Raising a lower bound a few operators at a time: the π and unpaired electrons of the nitrate radical

The nitrate radical (NO₃, SMILES O=[N+]([O-])[O], with its heavy atoms numbered from the left). It lies in the xz plane. Bond lengths in Å: O1–N, N–O3, N–O4 1.22. We keep 7 electrons in 5 localized ROHF/6-31G orbitals of the doublet, and freeze the other 24. Filled in the mean field: 1 = πy(O1–N), 2 = πy(N–O3), 3 = πy(N–O4). Half filled: 4 = px(O1) − p(O3) − p(O4). Empty: 5 = py(O1) − py(N) + py(O3) + py(O4).

Let a_p and b_p remove an up and a down electron from orbital p, and E_pq = a_p†a_q + b_p†b_q. Then H = Σ h_pq E_pq + ½ Σ (pq|rs) (E_pq E_rs − δ_qr E_ps) is defined by these rounded integrals, with h_pq = h_qp and (pq|rs) = (qp|rs) = (rs|pq). Any others are set to zero. That can drop small repulsion integrals, apart from their mean field, which we add to h. With that and the rounding, this H is only a model of the active space. Energies are in millihartree.
h11 = −2885, h22 = −2886, h33 = −2886, h44 = −2969, h55 = −2685, h12 = −128, h13 = −128, h15 = 89, h23 = −128, h25 = 88, h35 = 88
(11|11) = 667, (11|22) = 295, (11|33) = 295, (11|44) = 401, (11|55) = 443, (22|22) = 667, (22|33) = 295, (22|44) = 401, (22|55) = 442, (33|33) = 667, (33|44) = 401, (33|55) = 442, (44|44) = 451, (44|55) = 402, (55|55) = 537
(12|12) = 16, (13|13) = 16, (14|14) = 12, (15|15) = 108, (23|23) = 16, (24|24) = 12, (25|25) = 108, (34|34) = 12, (35|35) = 108, (45|45) = 8
(11|12) = −10, (11|13) = −10, (11|15) = 120, (11|23) = 31, (11|25) = −70, (11|35) = −70, (22|12) = −10, (22|13) = 31, (22|15) = −70, (22|23) = −10, (22|25) = 120, (22|35) = −70, (33|12) = 31, (33|13) = −10, (33|15) = −70, (33|23) = −10, (33|25) = −70, (33|35) = 120, (44|12) = −7, (44|13) = −7, (44|15) = 13, (44|23) = −7, (44|25) = 13, (44|35) = 13, (55|12) = 29, (55|13) = 29, (55|15) = −56, (55|23) = 29, (55|25) = −56, (55|35) = −56
(12|13) = 10, (12|15) = −29, (12|23) = 10, (12|25) = −29, (12|35) = −6, (13|15) = −29, (13|23) = 10, (13|25) = −6, (13|35) = −29, (14|24) = −2, (14|34) = −2, (14|45) = 4, (15|23) = −6, (15|25) = 7, (15|35) = 7, (23|25) = −29, (23|35) = −29, (24|34) = −2, (24|45) = 4, (25|35) = 7, (34|45) = 4

E₀ is the lowest energy of this finite-basis H for 7 electrons with total spin 1/2. ⟨H⟩ is linear in the moments γ_pq = ⟨E_pq⟩ and Γ(pq|rs) = ⟨E_pq E_rs⟩ − δ_qr γ_ps, the spin-free one- and two-electron reduced density matrices (RDMs). As H is real, we can take the state to be real, with γ_pq = γ_qp and Γ(pq|rs) = Γ(rs|pq) = Γ(qp|sr). Minimizing ⟨H⟩ over all values of the moments that meet a chosen set of necessary conditions is a semidefinite program, and gives a lower bound (the variational 2-RDM method, or bootstrap).

Our operators are the excitations E_pq, the triplet excitations M_pq = √6 b_p†a_q, the singlet pairs S_pq = b_q a_p + b_p a_q, the triplet pairs T_pq = √6 a_q a_p, the hole pairs S† and T†, and c_p = √2 a_p and c†. The square roots only clear fractions. Averaging a state over all directions of its spin leaves γ and Γ unchanged, so we always do so, for trial states too. Then γ and Γ determine the averages of our operators' products. Normal ordering gives
⟨E_pq†E_rs⟩ = δ_pr γ_qs + Γ(qp|rs)
⟨M_pq†M_rs⟩ = 3δ_pr γ_qs − Γ(qp|rs) − 2Γ(qs|rp)
⟨S_pq†S_rs⟩ = Γ(pr|qs) + Γ(ps|qr)
⟨T_pq†T_rs⟩ = Γ(pr|qs) − Γ(ps|qr)
For holes, add 2δ_pq w_rs + 2δ_rs w_pq − δ_ps w_rq − δ_rq w_ps to each Γ(pq|rs), where w = δ − γ.

The N-representability conditions that we impose are:
- Sum rules, two for the number of electrons and one for the total spin: Σ γ_pp = 7, Σ_r Γ(pq|rr) = 6γ_pq and Σ Γ(pq|qp) = −12.
- Box bounds: 0 ≤ γ_pp ≤ 2, 0 ≤ Γ(pp|qq) ≤ 4, and any other γ is within ±1 and Γ within ±2.
- ⟨A†A⟩ ≥ 0 for each single operator A above.
- The square O†O has ⟨O†O⟩ ≥ 0 for every real combination O of the operators in a chosen basis, so that their moment matrix ⟨A†B⟩ is positive semidefinite. It has a block for each type of operator, and the constant 1 counts as type E. Complete blocks give the P (S, T), Q (S†, T†) and G (E, M) conditions.

This H is small enough to diagonalize, so we do that first. To make a trial state, we take the main kets of the exact lowest state, and optimize and round their amplitudes. This trial state, which we don't normalize, gives an upper bound. In its kets, pq creates the singlet pair a_p†b_q† + a_q†b_p†, pp creates a_p†b_p†, and a lone p creates a_p†.
ψ = 50|11 22 44 3⟩ − 50|11 33 44 2⟩ + 12|11 22 44 5⟩ − 12|11 33 44 5⟩ − 9|12 33 44 5⟩ + 9|13 22 44 5⟩ − 8|22 44 55 3⟩ + 8|33 44 55 2⟩ + 7|11 44 55 2⟩ − 7|11 44 55 3⟩ − 5|15 22 44 3⟩ + 5|15 33 44 2⟩ − 4|11 25 44 3⟩ + 4|11 35 44 2⟩ − 3|12 44 55 3⟩ + 3|13 44 55 2⟩
Its energy is U ≈ −12548.398. The orbitals hold 1.85, 1.45, 1.45, 2.00 and 0.25 electrons. By the gap we mean U minus the lower bound, and by a gain or loss a rise or fall of the lower bound. We also solve with complete blocks beforehand, and use that bound and E₀ to judge our progress and decide when to stop.

We start from 21 operators, and add 28 by a quick search that, after each solve, takes the candidate with the highest estimated gain per operator. That gives this basis:
Block E: 1, E11, E15, E23, E25, E35, E44, E51, E55
Block M: all but M12, M13, M25, M35, M41, M42, M43 and M45
Block S: all but S12, S13, S14, S24, S34 and S45
Block S†: S11†, S15†, S22†, S25†, S33†, S35†, S44†, S55†
Block T: T15
Block T†: T15†
Block c: c1, c5
Block c†: c1†, c5†
The bound is then −12779.0.

At each step we look for single operators or small groups that would rule out the current minimizer, and shortlist them, mainly by cheap estimates that use ψ. We try each candidate by solving again, and keep the one that raises the bound most per operator. Those that we show or work through are picked afterwards: the winner, and a sample that favours large gains and violations. Choices are made before rounding, and ties or very near ties are broken arbitrarily. Gains, losses and computed bounds follow from the rounded gaps, so a very small gain or loss shows as zero. Moments, matrix entries, weights and other diagnostics are each rounded from unrounded values, so they can disagree in the last digits, or show as zero when small. Numbers are computed in floating point unless they are called proved. Proved bounds are rounded outwards, and the windows between them come from the printed numbers. By the minimizer we mean the optimal moments, taken near their analytic centre if they aren't unique.

The dual solution is a certificate: it writes ⟨H⟩ as the bound plus nonnegative terms, such as weighted squares. A term's slack is its value in ψ, so the slacks add up to the gap and show where the bound, or ψ, falls short. In a tight certificate, an operator's square can therefore have a large weight only if the operator nearly annihilates ψ. A certificate's split into squares isn't unique, so squares that we quote in different places can come from different splits. If a square averages to −v at the minimizer, forcing it up to zero should raise the bound by about kv²/2, where k is its stiffness. A new operator often gains more than that, since it allows other squares too. One extra solve gives the stiffness of every square: 1/k = gᵀ(∇²Φ)⁻¹g, where g is the gradient of that average with respect to the independent moments, and Φ = −μ Σ log det is the interior-point solver's barrier, summed over the blocks and scalar inequalities, at the central path's point with μ = gap/200.

Step 1. The gap is 230.6. We try 31 candidates, and show 7.
Slack in each block or other part of the certificate, leaving out any that rounds to zero: box bounds 16, single operators 2, E 20, M 165, S 13, S† 15.
The off-diagonal moments that lower the minimizer's energy most, relative to ψ, are Γ(15|22) = −0.02 (−0.39 in ψ; coefficient −140 in ⟨H⟩, counting every term with this moment), Γ(15|33) = −0.02 (−0.39 in ψ; coefficient −140 in ⟨H⟩) and Γ(11|23) = 0.06 (0.83 in ψ; coefficient 62 in ⟨H⟩).
add | lowest eigenvector of the enlarged matrix | eigenvalue −v | eigenvector's square in ψ | k | kv²/2 | gain
E22 | 0.7 E35 − 0.5 E22 − 0.5 E25 + 0.2 E44 + … | −0.17 | 0.11 | 360 | 5.2 | 10.3
M41 | 0.7 M41 + 0.5 M34 + 0.5 M24 + 0.09 M14 + … | −7.9 | 0.12 | 1.8 | 56 | 16.3
M42 | 0.7 M42 + 0.7 M14 + 0.2 M34 + 0.08 M24 + … | −5.4 | 0.14 | 1.9 | 28 | 9.0
S12, S13 | 0.6 S44 − 0.5 S13 − 0.5 S12 + 0.2 S15 + … | −3.7 | 2.5 | 4.6 | 31 | 33.5
S13† | 0.7 S13† − 0.7 S44† − 0.1 S15† − 0.06 S33† + … | −4.1 | 0.06 | 4.3 | 36 | 34.9
S23† | 0.7 S23† − 0.4 S44† + 0.4 S11† − 0.3 S35† + … | −1.1 | 0.01 | 14 | 8.5 | 44.9
T23† | 0.9 T23† + 0.3 T15† | −0.12 | 0.093 | 7.7 | 0.1 | 0.2
We keep S23†, which puts a singlet pair into πy(N–O3) and πy(N–O4). To see why S23† and S55† go together, note that S23†|11 44 55 2⟩ = −0.5 S55†|11 22 44 3⟩. These kets have amplitudes 7 and 50 in ψ, so they cancel in S23† + 0.07 S55†. Its square averages to 0 in ψ, against 0.016 for S23† alone. The new certificate has S23† in the square of S23† − 0.69 S35† − 0.6 S25† + 0.08 S11† + 0.06 S55† + …, with weight 51, and its cross terms with S23† supply 17 of the coefficient 20 of Γ(12|13) in ⟨H⟩.

Step 2. The gap is 185.7. We try 32 candidates, and show 9.
Terms with most slack, taking at most one from each block: the square of M11 − 0.49 M22 − 0.44 M33 + 0.39 M52 + … with weight 28 has 63.
The minimizer has Γ(14|24) = 2 (0.00 in ψ; coefficient −4 in ⟨H⟩), γ11 = 1.60, γ22 = 1.60, γ44 = 1.87, Γ(11|22) = 2.53, Γ(12|21) = −1.25 and Γ(44|44) = 1.80. For O = S12† − S44†,
⟨O†O⟩ = [2 − γ11 − γ22 + Γ(11|22) + Γ(12|21)] + [4 − 4γ44 + 2Γ(44|44)] − 4Γ(14|24) = 0.08 + 0.12 − 8.00 = −7.80, against 0.11 in ψ.
Adding S12† would give the enlarged matrix the lowest eigenvalue −4.0, whose eigenvector's square has stiffness 5.1, which suggests a gain of 41. It gains 38.2.
Other candidates:
add | eigenvector | −v | in ψ | k | kv²/2 | gain
E12 | 0.7 E15 − 0.6 E12 + 0.2 E51 − 0.1 E23 + … | −0.43 | 0.085 | 83 | 7.7 | 10.0
E14, E43 | 0.7 E43 − 0.7 E14 | −1.7 | 0.07 | 19 | 27 | 7.0
E24, E34, E41 | 0.7 E41 − 0.5 E34 − 0.5 E24 | −2.7 | 0.05 | 19 | 69 | 15.3
M41 | 0.7 M41 + 0.5 M34 + 0.5 M24 + 0.07 M14 + … | −8.0 | 0.13 | 2.2 | 70 | 16.0
M43 | 0.7 M43 + 0.7 M14 + 0.08 M34 + 0.07 M24 + … | −5.3 | 0.15 | 2.2 | 31 | 8.0
S12, S13 | 0.6 S44 − 0.5 S13 − 0.5 S12 + 0.2 S15 + … | −3.5 | 2.5 | 5.6 | 34 | 38.1
S13 | 0.8 S13 − 0.5 S44 − 0.2 S33 − 0.2 S15 + … | −2.2 | 2.0 | 6.6 | 16 | 16.0
S13† | 0.7 S13† − 0.7 S44† − 0.1 S15† − 0.09 S33† + … | −4.1 | 0.06 | 5.1 | 43 | 35.4
We keep S12†, which puts a singlet pair into πy(O1–N) and πy(N–O3). The new certificate has S12† in the square of S12† − 0.54 S15† + 0.38 S23† + 0.34 S33† + …, with weight 35, and its cross terms with S12† supply −37 of the coefficient −58 of Γ(12|51) in ⟨H⟩.

Step 3. The gap is 147.5. We try 30 candidates, and show 9.
The minimizer has Γ(13|51) = 1.01 (0.03 in ψ; coefficient −58 in ⟨H⟩), Γ(13|35) = −0.38 (0.33 in ψ; coefficient −58 in ⟨H⟩), γ11 = 1.54 (1.85 in ψ), γ15 = −0.06, γ55 = 0.33, Γ(13|31) = −1.20, Γ(15|35) = 0.09, Γ(15|51) = −0.23 and Γ(35|53) = −0.27. For O = E31 + 0.8 E35 − 0.6 E51,
⟨O†O⟩ = [γ11 + Γ(13|31)] + 0.64[γ55 + Γ(35|53)] + 0.36[γ11 + Γ(15|51)] + 1.6[γ15 + Γ(13|35)] − 1.2Γ(13|51) − 0.96Γ(15|35) = 0.34 + 0.04 + 0.47 − 0.70 − 1.21 − 0.09 = −1.15, against 1.3 in ψ.
Adding E31 would give eigenvalue −0.65 and stiffness 98, so we expect 21. It gains 20.3.
Other candidates:
add | eigenvector | −v | in ψ | k | kv²/2 | gain
E13 | 0.7 E13 + 0.5 E25 − 0.5 E15 + 0.2 E23 + … | −1.3 | 0.07 | 31 | 26 | 34.6
M12 | 0.6 M12 + 0.5 M22 + 0.3 M32 − 0.3 M52 + … | −1.0 | 0.29 | 36 | 18 | 17.0
M35 | 0.7 M35 + 0.5 M11 + 0.4 M31 + 0.09 M21 + … | −2.0 | 0.30 | 37 | 74 | 49.6
M41 | 0.7 M41 + 0.7 M34 + 0.08 M14 + 0.06 M24 + … | −5.3 | 0.64 | 2.7 | 38 | 8.1
M43 | 0.7 M43 + 0.7 M14 + 0.08 M34 + 0.07 M24 + … | −5.2 | 0.15 | 2.7 | 37 | 7.9
S13 | 0.8 S13 − 0.5 S44 − 0.3 S15 − 0.2 S33 + … | −2.3 | 1.9 | 9.0 | 24 | 36.8
S13† | 0.7 S13† − 0.7 S44† − 0.2 S15† − 0.1 S35† + … | −4.2 | 0.04 | 6.5 | 57 | 100.9
T23 | 0.9 T15 − 0.5 T23 | −0.52 | 0.88 | 7.1 | 1.0 | 1.1
We keep S13†, which puts a singlet pair into πy(O1–N) and πy(N–O4). The operator S13† + S12† puts an electron into the combination of orbitals φ3 + φ2 (where φ_p is orbital p), which already holds 1.90 electrons. So its square averages to only 0.026 in ψ, against 0.11 for S13† alone. The new certificate has S13† in the square of S13† + 0.48 S12† − 0.44 S15† − 0.43 S35† + …, with weight 68, and its cross terms with S13† supply −58 of the coefficient −140 of Γ(15|33) in ⟨H⟩.

Step 4. The gap is 46.6. We try 25 candidates, and show 8.
Slack by part: single operators 0.8, E 12.1, M 14.3, S 6.6, S† 12.8.
Terms with most slack: the square of M55 + 0.8 M21 + 0.79 M31 − 0.77 M44 + … with weight 14 has 10; the square of E25 + 0.94 E44 + 0.55 E35 − 0.72 + … with weight 33 has 8.
The minimizer has Γ(35|44) = −0.36 (−0.04 in ψ; coefficient 26 in ⟨H⟩) and Γ(35|35) = −0.34 (−0.11 in ψ; coefficient 108 in ⟨H⟩). For A = E35, B = E44, C = E11 and D = E53,
⟨A†A⟩ = γ55 + Γ(35|53) = 0.129
⟨A†B⟩ = Γ(35|44) = −0.359, ⟨B†B⟩ = γ44 + Γ(44|44) = 3.66
⟨A†C⟩ = Γ(11|35) = −0.158, ⟨B†C⟩ = Γ(11|44) = 2.97, ⟨C†C⟩ = γ11 + Γ(11|11) = 2.90
⟨A†D⟩ = Γ(35|35) = −0.345, ⟨B†D⟩ = Γ(35|44) = −0.36, ⟨C†D⟩ = Γ(11|35) = −0.16, ⟨D†D⟩ = γ33 + Γ(35|53) = 1.51
So O = A + 0.4B − 0.3C + 0.3D has ⟨O†O⟩ = −0.058, against 0.19 in ψ.
Adding E53 would give eigenvalue −0.077 and stiffness 1200, so we expect 3.6. It gains 4.5.
Other candidates:
add | eigenvector | −v | in ψ | k | kv²/2 | gain
E22 | 0.6 E35 − 0.5 E25 − 0.3 E22 + 0.4 + … | −0.087 | 0.028 | 110 | 0.4 | 6.2
E52 | 0.8 E25 + 0.4 E44 + 0.2 E52 − 0.2 E11 + … | −0.082 | 0.13 | 1300 | 4.4 | 5.2
M12 | 0.6 M22 + 0.5 M12 − 0.4 M44 + 0.4 M32 + … | −0.26 | 0.12 | 41 | 1.4 | 2.9
M25 | 0.7 M25 + 0.5 M44 − 0.3 M22 − 0.3 M33 + … | −0.27 | 0.34 | 10 | 0.4 | 0.7
M25, M35 | 0.5 M35 + 0.5 M25 + 0.5 M44 − 0.3 M33 + … | −0.45 | 0.13 | 16 | 1.6 | 4.7
M35 | 0.7 M35 + 0.5 M44 − 0.3 M33 + 0.2 M55 + … | −0.28 | 0.14 | 6.5 | 0.3 | 0.6
T25†, T35† | 0.6 T25† + 0.6 T35† + 0.5 T15† | −0.23 | 0.022 | 130 | 3.4 | 3.5
We keep E22, which counts the electrons in πy(N–O3). The new certificate has E22 in the square of E25 − 0.97 E35 + 0.93 E22 − 3.25 + …, with weight 23, and its cross terms with E22 supply 43 of the coefficient 240 of Γ(22|25) in ⟨H⟩.

Step 5. The gap is 40.4. We try 24 candidates, and show 10.
(a) The minimizer has Γ(34|45) = 0.34 (0.02 in ψ; coefficient 8 in ⟨H⟩). For A = M35, B = M44 and C = M33,
⟨A†A⟩ = 3γ55 − 2Γ(33|55) − Γ(35|53) = 0.33
⟨A†B⟩ = −2Γ(34|45) − Γ(35|44) = −0.40, ⟨B†B⟩ = 3γ44 − 3Γ(44|44) = 0.32
⟨A†C⟩ = 3γ35 − 3Γ(33|35) = 0.35, ⟨B†C⟩ = −Γ(33|44) − 2Γ(34|43) = 0, ⟨C†C⟩ = 3γ33 − 3Γ(33|33) = 0.66
So O = A + 0.8B − 0.4C has ⟨O†O⟩ = −0.28, against 0.27 in ψ.
Adding M35 would give eigenvalue −0.25 and stiffness 3.5, so we expect 0.1. It gains 0.3. The new minimizer satisfies this square mainly by moving Γ(34|45) from 0.34 to 0.20.
(b) The minimizer has Γ(35|44) = −0.28 (−0.04 in ψ; coefficient 26 in ⟨H⟩) and Γ(35|35) = −0.36 (−0.11 in ψ; coefficient 108 in ⟨H⟩). For A = E35, B = E44, C = E53 and D = E11,
⟨A†A⟩ = γ55 + Γ(35|53) = 0.1406
⟨A†B⟩ = Γ(35|44) = −0.285, ⟨B†B⟩ = γ44 + Γ(44|44) = 3.672
⟨A†C⟩ = Γ(35|35) = −0.361, ⟨B†C⟩ = Γ(35|44) = −0.285, ⟨C†C⟩ = γ33 + Γ(35|53) = 1.533
⟨A†D⟩ = Γ(11|35) = −0.128, ⟨B†D⟩ = Γ(11|44) = 2.913, ⟨C†D⟩ = Γ(11|35) = −0.128, ⟨D†D⟩ = γ11 + Γ(11|11) = 2.77
So O = A + 0.3B + 0.3C − 0.26D has ⟨O†O⟩ = −0.010, against 0.15 in ψ.
Adding E53 would give eigenvalue −0.070 and stiffness 1700, so we expect 4.2. It gains 5.5.
Gains from other candidates: E12 → 0.1; E52 → 5.5; M13 → 2.7; S12 and S13 → 1.3; S13 → 0.5; S14† and S45† → 0.1; T24† and T34† → 1.0; T25† and T35† → 1.1.
We keep E53.

Step 6. The gap is 34.9. We try 22 candidates, and show 8.
Slack by part: E 7.5, M 11.1, S 5.5, S† 10.8.
The minimizer has Γ(25|25) = −0.40 (−0.11 in ψ; coefficient 108 in ⟨H⟩) and Γ(22|25) = −0.27 (−0.13 in ψ; coefficient 240 in ⟨H⟩). For A = E25, B = E22, C = E52 and D = E11,
⟨A†A⟩ = γ55 + Γ(25|52) = 0.150
⟨A†B⟩ = γ25 + Γ(22|25) = −0.405, ⟨B†B⟩ = γ22 + Γ(22|22) = 3.02
⟨A†C⟩ = Γ(25|25) = −0.396, ⟨B†C⟩ = Γ(22|25) = −0.27, ⟨C†C⟩ = γ22 + Γ(25|52) = 1.52
⟨A†D⟩ = Γ(11|25) = −0.14, ⟨B†D⟩ = Γ(11|22) = 2.39, ⟨C†D⟩ = Γ(11|25) = −0.14, ⟨D†D⟩ = γ11 + Γ(11|11) = 2.72
So O = A + 0.3B + 0.3C − 0.2D has ⟨O†O⟩ = −0.076, against 0.077 in ψ.
Adding E52 would give eigenvalue −0.091 and stiffness 1200, so we expect 5.0. It gains 8.3.
Other candidates:
add | eigenvector | −v | in ψ | k | kv²/2 | gain
E13 | 0.6 E15 − 0.5 E25 + 0.3 E11 − 0.2 E13 + … | −0.0057 | 0.038 | 120 | <0.1 | 0.1
M12 | 0.6 M22 + 0.5 M32 + 0.4 M12 − 0.4 M44 + … | −0.25 | 0.073 | 64 | 2.0 | 3.1
M25 | 0.8 M25 − 0.3 M22 + 0.3 M55 + 0.2 M15 + … | −0.17 | 0.21 | 28 | 0.4 | 1.4
M35 | 0.5 M35 + 0.5 M15 − 0.5 M44 + 0.3 M55 + … | −0.053 | 0.22 | 12 | <0.1 | 0.1
S13 | 0.9 S55 − 0.3 S25 + 0.2 S33 − 0.1 S13 + … | −0.024 | 0.066 | 860 | 0.2 | 0.5
S24†, S34† | 0.7 S24† + 0.7 S34† | −0.088 | 0 | 190 | 0.7 | 0.6
T25†, T35† | 0.6 T35† + 0.6 T25† + 0.5 T15† | −0.11 | 0.023 | 250 | 1.5 | 1.5
We keep E52. The new certificate has E52 in the square of E25 + 0.46 E22 + 0.22 E52 − 1.26 + …, with weight 91, and its cross terms with E52 supply 40 of the coefficient 108 of Γ(25|25) in ⟨H⟩.

Step 7. The gap is 26.57. We try 22 candidates, and show 11.
(a) The minimizer has γ23 = 0.167 (0.45 in ψ; coefficient −256 in ⟨H⟩), γ22 = 1.62, γ33 = 1.61, Γ(24|42) = −1.59, Γ(24|43) = −0.263 and Γ(34|43) = −1.58. For O = E42 + E43,
⟨O†O⟩ = [γ22 + Γ(24|42)] + [γ33 + Γ(34|43)] + 2[γ23 + Γ(24|43)] = 0.030 + 0.030 − 0.192 = −0.132, against 0 in ψ.
Adding E42 and E43 would give eigenvalue −0.060 and stiffness 320, so we expect 0.58. They gain 0.54, though neither helps alone.
(b) The minimizer has Γ(25|55) = 0.06 (−0.02 in ψ; coefficient −112 in ⟨H⟩) and Γ(35|55) = 0.05 (−0.02 in ψ; coefficient −112 in ⟨H⟩). For A = M25, B = M35, C = M55 and D = M15,
⟨A†A⟩ = 3γ55 − 2Γ(22|55) − Γ(25|52) = 0.31
⟨A†B⟩ = −2Γ(23|55) − Γ(25|53) = −0.16, ⟨B†B⟩ = 3γ55 − 2Γ(33|55) − Γ(35|53) = 0.26
⟨A†C⟩ = −3Γ(25|55) = −0.18, ⟨B†C⟩ = −3Γ(35|55) = −0.15, ⟨C†C⟩ = 3γ55 − 3Γ(55|55) = 0.26
⟨A†D⟩ = −2Γ(12|55) − Γ(15|52) = −0.15, ⟨B†D⟩ = −2Γ(13|55) − Γ(15|53) = −0.10, ⟨C†D⟩ = −3Γ(15|55) = −0.10, ⟨D†D⟩ = 3γ55 − 2Γ(11|55) − Γ(15|51) = 0.36
So O = A + B + C + 0.7D has ⟨O†O⟩ = −0.46, against 0.78 in ψ.
Adding M25 and M35 would give eigenvalue −0.24 and stiffness 60, so we expect 1.7. They gain 4.89, and separately they gain 0.24 and 0.16.
(c) The minimizer has Γ(23|44) = 0.36 (0.90 in ψ; coefficient −14 in ⟨H⟩). For A = S24† and B = S34†,
⟨A†A⟩ = 2 − γ22 − γ44 + Γ(22|44) + Γ(24|42) = 0
⟨A†B⟩ = −γ23 + Γ(23|44) + Γ(24|43) = −0.066, ⟨B†B⟩ = 2 − γ33 − γ44 + Γ(33|44) + Γ(34|43) = 0
So O = A + B has ⟨O†O⟩ = −0.13, against 0 in ψ.
Adding S24† and S34† would give eigenvalue −0.066 and stiffness 230, so we expect 0.50. They gain 0.44, though neither helps alone.
Gains from other candidates: E13 → 0.13; E31 → 0.08; E32 → 0.12; M12 → 1.74; M13 → 1.71; M35 → 0.16; S12 and S13 → 0.17; T25† and T35† → 3.10.
We keep M25 and M35. The new certificate has M25 in the square of M35 + M25 + 0.98 M15 + 0.3 M55 + …, with weight 12, and its cross terms with M25 supply −22 of the coefficient −112 of Γ(25|55) in ⟨H⟩.

Step 8. The gap is 21.68. We try 22 candidates, and show 6.
Slack by part: E 7.4, M 9.9, S 0.4, S† 4.0.
add | eigenvector | −v | in ψ | k | kv²/2 | gain
E21, E31 | 0.6 E31 − 0.5 E44 + 0.4 E21 + 0.2 E22 + … | −0.16 | 0.071 | 77 | 1.0 | 4.66
E31 | 0.6 E31 − 0.4 E44 + 0.4 E25 + 0.4 E22 + … | −0.10 | 0.16 | 56 | 0.28 | 0.81
M12 | 0.6 M44 − 0.4 M12 − 0.4 M22 − 0.3 M32 + … | −0.13 | 0.080 | 100 | 0.85 | 1.75
M12, M13 | 0.5 M44 − 0.3 M33 − 0.3 M23 − 0.3 M22 + … | −0.25 | 0.033 | 240 | 7.5 | 4.74
M13 | 0.6 M44 − 0.4 M23 − 0.4 M13 − 0.4 M33 + … | −0.13 | 0.077 | 130 | 1.1 | 1.75
S24†, S34† | 0.7 S24† + 0.7 S34† | −0.14 | 0 | 200 | 2.0 | 1.46
We keep M12 and M13. The new certificate has M12 in the square of M44 − 0.73 M33 − 0.69 M22 − 0.58 M12 + …, with weight 6.6, and its cross terms with M12 supply −16 of the coefficient −20 of Γ(12|22) in ⟨H⟩.

Step 9. The gap is 16.94. We try 22 candidates, and show 9.
Terms with most slack: the square of M14 + 0.97 M34 + 0.97 M24 − 0.17 M54 with weight 18 has 3.5; the square of E35 − 0.94 E22 − 0.88 E25 + 3.39 + … with weight 51 has 3.3.
add | eigenvector | −v | in ψ | k | kv²/2 | gain
E12 | 0.6 E15 + 0.4 E44 − 0.1 E12 − 0.6 + … | −0.0053 | 0.0091 | 4500 | 0.06 | 0.35
E13, E31 | 0.6 E44 + 0.4 E35 − 0.3 E22 − 0.3 E31 + … | −0.060 | 0.052 | 83 | 0.15 | 0.54
E21 | 0.6 E25 + 0.4 E44 − 0.2 E21 − 0.7 + … | −0.0049 | 0.017 | 4800 | 0.06 | 0.43
E21, E31 | 0.6 E44 − 0.5 E31 − 0.4 E21 − 0.3 E11 + … | −0.070 | 0.033 | 150 | 0.37 | 2.35
E21, E31, E33 | 0.6 E44 − 0.4 E21 − 0.4 E31 + 0.3 E15 + … | −0.081 | 0.028 | 180 | 0.59 | 2.35
S13 | 0.9 S55 − 0.2 S25 + 0.2 S33 − 0.1 S13 + … | −0.014 | 0.041 | 380 | 0.04 | 0.06
T13†, T23† | 0.8 T13† + 0.6 T23† − 0.1 T15† | −0.12 | 0.052 | 33 | 0.24 | 0.18
T14†, T24†, T34† | 0.7 T14† − 0.6 T34† − 0.3 T24† | −0.20 | 0 | 43 | 0.86 | 4.28
T14†, T34† | 0.7 T14† − 0.7 T34† | −0.18 | 0 | 30 | 0.49 | 0.30
We keep T14†, T24† and T34†. Since T14† puts an electron into the nearly full orbital 4, it nearly annihilates ψ, and its square averages to about 0 there. The new certificate has T14† in the square of T14† − 0.52 T34† − 0.51 T24†, with weight 29.

Step 10. The gap is 12.66. We try 22 candidates, and show 11.
(a) The minimizer has Γ(25|44) = −0.24 (−0.04 in ψ; coefficient 26 in ⟨H⟩) and γ22 = 1.64 (1.45 in ψ). For A = S24† and B = S45†,
⟨A†A⟩ = 2 − γ22 − γ44 + Γ(22|44) + Γ(24|42) = 0
⟨A†B⟩ = −γ25 + Γ(24|45) + Γ(25|44) = −0.021, ⟨B†B⟩ = 2 − γ44 − γ55 + Γ(44|55) + Γ(45|54) = 0.020
So O = A + 0.6B has ⟨O†O⟩ = −0.018, against 0 in ψ.
Adding S24† and S45† would give eigenvalue −0.014 and stiffness 120, so we expect 0.01. They gain 0.01, though neither helps alone.
(b) The minimizer has γ13 = 0.23 (0.06 in ψ; coefficient −256 in ⟨H⟩) and γ12 = 0.17 (0.06 in ψ; coefficient −256 in ⟨H⟩). For A = T15†, B = T25† and C = T35†,
⟨A†A⟩ = 6 − 3γ11 − 3γ55 + Γ(11|55) − Γ(15|51) = 0.95
⟨A†B⟩ = −3γ12 + Γ(12|55) − Γ(15|52) = −0.42, ⟨B†B⟩ = 6 − 3γ22 − 3γ55 + Γ(22|55) − Γ(25|52) = 0.75
⟨A†C⟩ = −3γ13 + Γ(13|55) − Γ(15|53) = −0.61, ⟨B†C⟩ = −3γ23 + Γ(23|55) − Γ(25|53) = −0.40, ⟨C†C⟩ = 6 − 3γ33 − 3γ55 + Γ(33|55) − Γ(35|53) = 0.93
So O = A + B + C has ⟨O†O⟩ = −0.23, against 0.047 in ψ.
Adding T25† and T35† would give eigenvalue −0.078 and stiffness 510, so we expect 1.6. They gain 1.24, though neither helps alone.
(c) The minimizer has Γ(13|44) = 0.48 (0.11 in ψ; coefficient −14 in ⟨H⟩) and Γ(11|44) = 3.06 (3.71 in ψ). For A = S14† and B = S34†,
⟨A†A⟩ = 2 − γ11 − γ44 + Γ(11|44) + Γ(14|41) = 0
⟨A†B⟩ = −γ13 + Γ(13|44) + Γ(14|43) = 0.029, ⟨B†B⟩ = 2 − γ33 − γ44 + Γ(33|44) + Γ(34|43) = 0
So O = A − B has ⟨O†O⟩ = −0.058, against 0 in ψ.
Adding S14† and S34† would give eigenvalue −0.029 and stiffness 96, so we expect 0.04. They gain 0.03, though neither helps alone.
Gains from other candidates: E12, E13 and E33 → 0.79; E13 → 0.29; E13 and E21 → 0.69; E21 → 0.31; E21 and E31 → 0.70; E21, E31 and E33 → 0.70; M42 → 0.01; S13 → 0.15.
We keep T25† and T35†. The operator T25† + T35† puts an electron into the combination of orbitals φ2 + φ3, which already holds 1.90 electrons. So its square averages to only 0.25 in ψ, against 1.4 for T25† alone. The new certificate has T25† in the square of T35† + T15† + T25†, with weight 11, and its cross terms with T25† supply −63 of the coefficient −256 of γ23 in ⟨H⟩.

Step 11. The gap is 11.42. We try 22 candidates, and show 8.
Slack by part: E 6.0, M 2.5, S 0.1, S† 2.3, T† 0.5.
Terms with most slack: the square of E35 − 0.96 E22 − 0.94 E25 + 3.4 + … with weight 48 has 3.4; the square of M15 + M35 + M25 − 0.31 M33 + … with weight 24 has 1.8.
add | eigenvector | −v | in ψ | k | kv²/2 | gain
E13, E21 | 0.6 E35 − 0.4 E25 − 0.4 E22 + 0.3 E15 + … | −0.013 | 0.017 | 1100 | 0.09 | 0.77
E21 | 0.5 E35 + 0.4 E15 − 0.4 E25 + 0.2 E21 + … | −0.0074 | 0.017 | 4500 | 0.12 | 0.58
M42 | 0.6 M14 + 0.6 M34 + 0.6 M24 + 0.1 M42 + … | −0.00077 | 0.069 | 2700 | <0.01 | 0.00
S13 | 0.8 S55 − 0.3 S25 + 0.2 S35 − 0.2 S13 + … | −0.028 | 0.022 | 260 | 0.10 | 0.09
S14†, S34† | 0.7 S14† − 0.7 S34† | −0.031 | 0 | 180 | 0.09 | 0.13
T13†, T23† | 0.7 T13† + 0.7 T23† + 0.1 T35† − 0.05 T15† + … | −0.085 | 0.017 | 65 | 0.23 | 0.15
T23† | 0.6 T25† + 0.5 T15† + 0.5 T35† − 0.3 T23† | −0.0044 | 0.020 | 290 | <0.01 | 0.01
T45† | 0.8 T34† − 0.5 T24† − 0.2 T14† − 0.2 T45† | −0.0019 | 0 | 1600 | <0.01 | 0.02
We keep E21, which moves an electron from πy(O1–N) to πy(N–O3).

Step 12. The gap is 10.84. We try 27 candidates, and show 6.
Gains from some candidates: E12 → 0.17; E13 → 0.19; M41, M43 and M45 → 0.01; S13 → 0.10; S14† and S34† → 0.18; T12† and T23† → 0.09.
A larger group can help where its members can't. So when progress is slow, we may also add many of a block's operators at once, and repeatedly drop those that the certificate needs least. Of the groups along the way that are small enough for one step (never over 14) and keep over 15% of the gain that the pruning starts with, we take the one that gains most per operator. Blocks that are hardly violated or lack fewer than four operators are left out. A dash means that the operators added gain too little to be worth pruning, or that pruning left no such group.
block | lowest eigenvalue if complete | missing operators | gain from all | group left by pruning | its gain | per operator
E | −0.022 | 13 | 1.24 | E12, E13, E33 | 0.73 | 0.24
M | −0.012 | 4 | 0.04 | – | – | –
S | −0.043 | 6 | 0.14 | – | – | –
S† | −0.039 | 4 | 1.16 | S14†, S24†, S34† | 1.04 | 0.35
T† | −0.056 | 4 | 0.14 | – | – | –
We keep S14†, S24† and S34†.

With 19 operators added, the bound is −12558.20 and the gap is 9.80. We stop here to keep the program small.

To judge what completing one block would gain, we can add up kv²/2 over the negative eigenvectors that it would have at the last minimizer:
block | lowest eigenvalue | Σ kv²/2 | gain
E | −0.026 | 0.12 | 1.27
M | −0.010 | 0.03 | 0.12
S | −0.052 | 0.24 | 0.16
S† | −0.0038 | <0.01 | 0.12
T | 0.23 | 0 | 0.00
T† | −0.045 | 0.09 | 0.15
Completing every block, which gives all of P, Q and G, would leave a gap of 8.29. Adding the T1 and T2 conditions as well, ⟨O†O + OO†⟩ ≥ 0 for every cubic O, would leave 3.57.

To see which of the first 11 choices still matter, we take each out of the final basis in turn:
operators | gain when added | loss if removed now
S23† | 44.9 | 12.58
S12† | 38.2 | 20.2
S13† | 100.9 | 20.8
E22 | 6.2 | 9.44
E53 | 5.5 | 6.22
E52 | 8.3 | 6.47
M25, M35 | 4.89 | 7.17
M12, M13 | 4.74 | 0.37
T14†, T24†, T34† | 4.28 | 5.76
T25†, T35† | 1.24 | 1.82
E21 | 0.58 | 0.67

The sum-of-squares certificate for the conditions that we chose, rounded to rational numbers and verified in exact arithmetic, proves E₀ ≥ −12558.20. These are some of its main squares:
weight | operator | slack
114 | S35† + 0.64 S25† + 0.64 S15† + 0.38 S33† + … | 0.03
106 | S22† + 0.48 S25† − 0.16 S23† − 0.13 S12† + … | 0.7
89 | S33† − 0.52 S15† − 0.52 S25† + 0.2 S55† + … | 0.3
69 | E35 − 0.5 E22 − 0.48 E11 + 1.23 + … | 1.4
37 | M15 + M35 + 0.97 M25 − 0.22 M22 + … | 1.7
11 | T15† + 0.99 T35† + 0.98 T25† | 0.5
The operator S35† + S25† puts an electron into the combination of orbitals φ3 + φ2, which already holds 1.90 electrons. So its square averages to 0 in ψ, against 0.45 for S35† alone.

With the trial state, we have proved −12558.20 ≤ E₀ ≤ −12548.39, a window of 9.81. Our earlier diagonalization gave E₀ ≈ −12548.98, so the lower bound is off by 9.22 and the upper by 0.59.